Certifying the spin gap of a C₁₀H₁₀ hydrocarbon with one hexagon in the Pariser–Parr–Pople model

The molecule is C₁₀H₁₀, with the SMILES C=CC1=CC=CC(=C)C1=C. Its 10 carbons, numbered in that order, have one π orbital each, and the 10 bonds are 1–2–…–8, 9–10, 3–9 and 7–9. The Hamiltonian is H = −t Σ hᵢⱼ + U Σ nᵢ↑nᵢ↓ + Σ Vᵢⱼ(nᵢ − 1)(nⱼ − 1), where hᵢⱼ = Σσ (c†ᵢσ cⱼσ + h.c.) hops along a bond. Here t = 2.4 eV and U = 11.26 eV. The geometry is idealized as flat, with bonds of 1.4 Å, regular rings, radial bonds from the rings and 120° angles in the chains; 1–2–3–9 is trans. The last sum has each pair of atoms once. At r Å apart, Vᵢⱼ is Ohno's form U/√(1 + (Ur/14.4)²) rounded to 0.01 eV, which at the shortest distances gives 7.59 eV at 1.40 Å, 5.25 eV at 2.425 Å and 4.68 eV at 2.80 Å.

For 10 π electrons in this finite lattice model, E(S) is the lowest energy with total spin S. Which spin lies lowest, and by how much?

Bounds are rounded outwards (lower ones down, upper ones up). Gaps and percentages come from the rounded numbers.

The Hückel levels are ±5.483, ±3.682, ±3.081, ±2.022 and ±0.633 eV, so 10 free electrons close a shell below a gap of 1.266 eV. Atom by atom, the frontier orbitals are (0.33, 0.09, −0.31, −0.29, 0.23, 0.35, −0.14, −0.52, 0.13, 0.48) at −0.633 eV and (0.33, −0.09, −0.31, 0.29, 0.23, −0.35, −0.14, 0.52, −0.13, 0.48) at 0.633 eV. Atoms 1, 3, 5, 7 and 10 form one sublattice, against five in the other, so Ovchinnikov's rule suggests S = 0. The table has the first four of the six possible spins.

S | multiplets | free electrons | E(S) ≤ (Lanczos vector)
0 | 19,404 | −29.80 | −21.221
1 | 29,700 | −28.54 | −20.319
2 | 12,375 | −24.49 | −17.359
3 | 1,925 | −18.33 | −12.883

The trial states suggest Δ = E(1) − E(0) ≈ 0.902 eV, but a positive lower bound on Δ needs a lower bound on E(1) above −21.221 eV. We minimize ⟨H⟩ over moments for which ⟨A†B⟩ is a positive semidefinite matrix, and verify the dual solution in interval arithmetic. The sector enters as ⟨A†Z⟩ = 0 for Z = Σnᵢ − 10 and the total Sᶻ − S and S⁺, which annihilate a multiplet's top state. Moments are averaged over particle–hole conjugation. Rung 0 draws A and B from 1, cᵢσ, nᵢ, nᵢ↑nᵢ↓, cᵢ↑cᵢ↓ and the spins Sᵢ, and each later rung adds a family, all together with adjoints, spin-rotated images and i ↔ j.

rung | added | moments | seconds | E(0) ≥ | E(1) ≥ | Δ ≥ | Δ ≤
0 | – | 215 and 380 | 0.3 | −29.802 | −28.536 | −7.315 | 9.483
1 | nᵢ↓cᵢ↑ on the 10 atoms | 280 and 515 | 0.4 | −25.327 | −24.405 | −3.184 | 5.008
2 | c†ᵢσ cⱼσ′ and cᵢσ cⱼσ′ on the 10 bonds | 591 and 1255 | 2.5 | −22.616 | −21.560 | −0.339 | 2.297
3 | Sᶻᵢcⱼ↑ + S⁻ᵢcⱼ↓ on the 10 bonds | 815 and 1703 | 4.5 | −22.159 | −21.274 | −0.053 | 1.840
4 | nᵢcⱼ↑ on the 10 bonds | 1167 and 2420 | 12 | −21.867 | −20.980 | 0.241 | 1.548
5 | c†ⱼ↓cᵢ↑cᵢ↓ on the 10 bonds | 1647 and 3393 | 28 | −21.772 | −20.876 | 0.345 | 1.453

Rung 4 is the first to prove Δ > 0, and the last bracket is 123% as wide as the expected gap. For the other spins, rung 2 without the condition on S⁺ gives E(S) ≥ −18.563 eV for all S ≥ 2. So the ground state is a singlet, as the sublattice count suggested, and these bounds put every other spin at least 0.345 eV higher. The differences of each rung's two lower bounds, 0.922, 1.056, 0.885, 0.887 and 0.896 eV from rung 1 on, are only estimates. At rung 3, a rotation-invariant mixture with only ⟨S²⟩ ≥ 2 has 815 moments and gives E(1) ≥ −22.116 eV, a loss of 0.842 eV. Keeping Sᶻ = 1 but dropping the condition on S⁺ gives −21.275 eV, a loss of 0.001 eV.

Some uncertified moments at rung 5, beside the trial states', are:

moment | S = 0, optimum | S = 0, trial | S = 1, optimum | S = 1, trial
⟨Sᶻ₁⟩ | 0.000 | 0.000 | 0.112 | 0.094
⟨Sᶻ₂⟩ | 0.000 | 0.000 | −0.017 | −0.032
⟨Sᶻ₃⟩ | 0.000 | 0.000 | 0.090 | 0.098
⟨Sᶻ₄⟩ | 0.000 | 0.000 | 0.069 | 0.053
⟨Sᶻ₅⟩ | 0.000 | 0.000 | 0.038 | 0.036
⟨Sᶻ₆⟩ | 0.000 | 0.000 | 0.114 | 0.112
⟨Sᶻ₇⟩ | 0.000 | 0.000 | −0.005 | −0.015
⟨Sᶻ₈⟩ | 0.000 | 0.000 | 0.321 | 0.353
⟨h₁₂⟩ | 1.665 | 1.714 | 1.573 | 1.661
⟨h₂₃⟩ | 0.807 | 0.744 | 0.884 | 0.800
⟨h₃₄⟩ | 1.295 | 1.378 | 1.033 | 1.025
⟨h₃₉⟩ | 0.883 | 0.808 | 1.025 | 1.071
⟨h₄₅⟩ | 1.112 | 1.027 | 1.322 | 1.370
⟨h₅₆⟩ | 1.376 | 1.472 | 1.142 | 1.119
⟨h₆₇⟩ | 0.971 | 0.878 | 1.144 | 1.192
⟨h₇₈⟩ | 1.357 | 1.441 | 1.047 | 1.007
electrons per orbital at −2.022 | 1.904 | 1.903 | 1.827 | 1.858
electrons per orbital at −0.633 | 1.625 | 1.735 | 1.083 | 1.061
electrons per orbital at 0.633 | 0.375 | 0.265 | 0.916 | 0.939
electrons per orbital at 2.022 | 0.096 | 0.097 | 0.173 | 0.142

For the plain Hubbard model on the same graph, in units of t, the first rungs give these lower bounds on Δ.

model | E(0) ≤ | E(1) ≤ | difference | rung 1 | rung 2 | rung 3 | rung 4
Hubbard, U = 1t | −10.139 | −9.744 | 0.395 | 0.260 | 0.265 | 0.333 | 0.349
Hubbard, U = 2t | −8.289 | −7.971 | 0.318 | −0.073 | −0.042 | 0.153 | 0.180
Hubbard, U = 4t | −5.701 | −5.456 | 0.245 | −0.538 | −0.456 | −0.067 | −0.040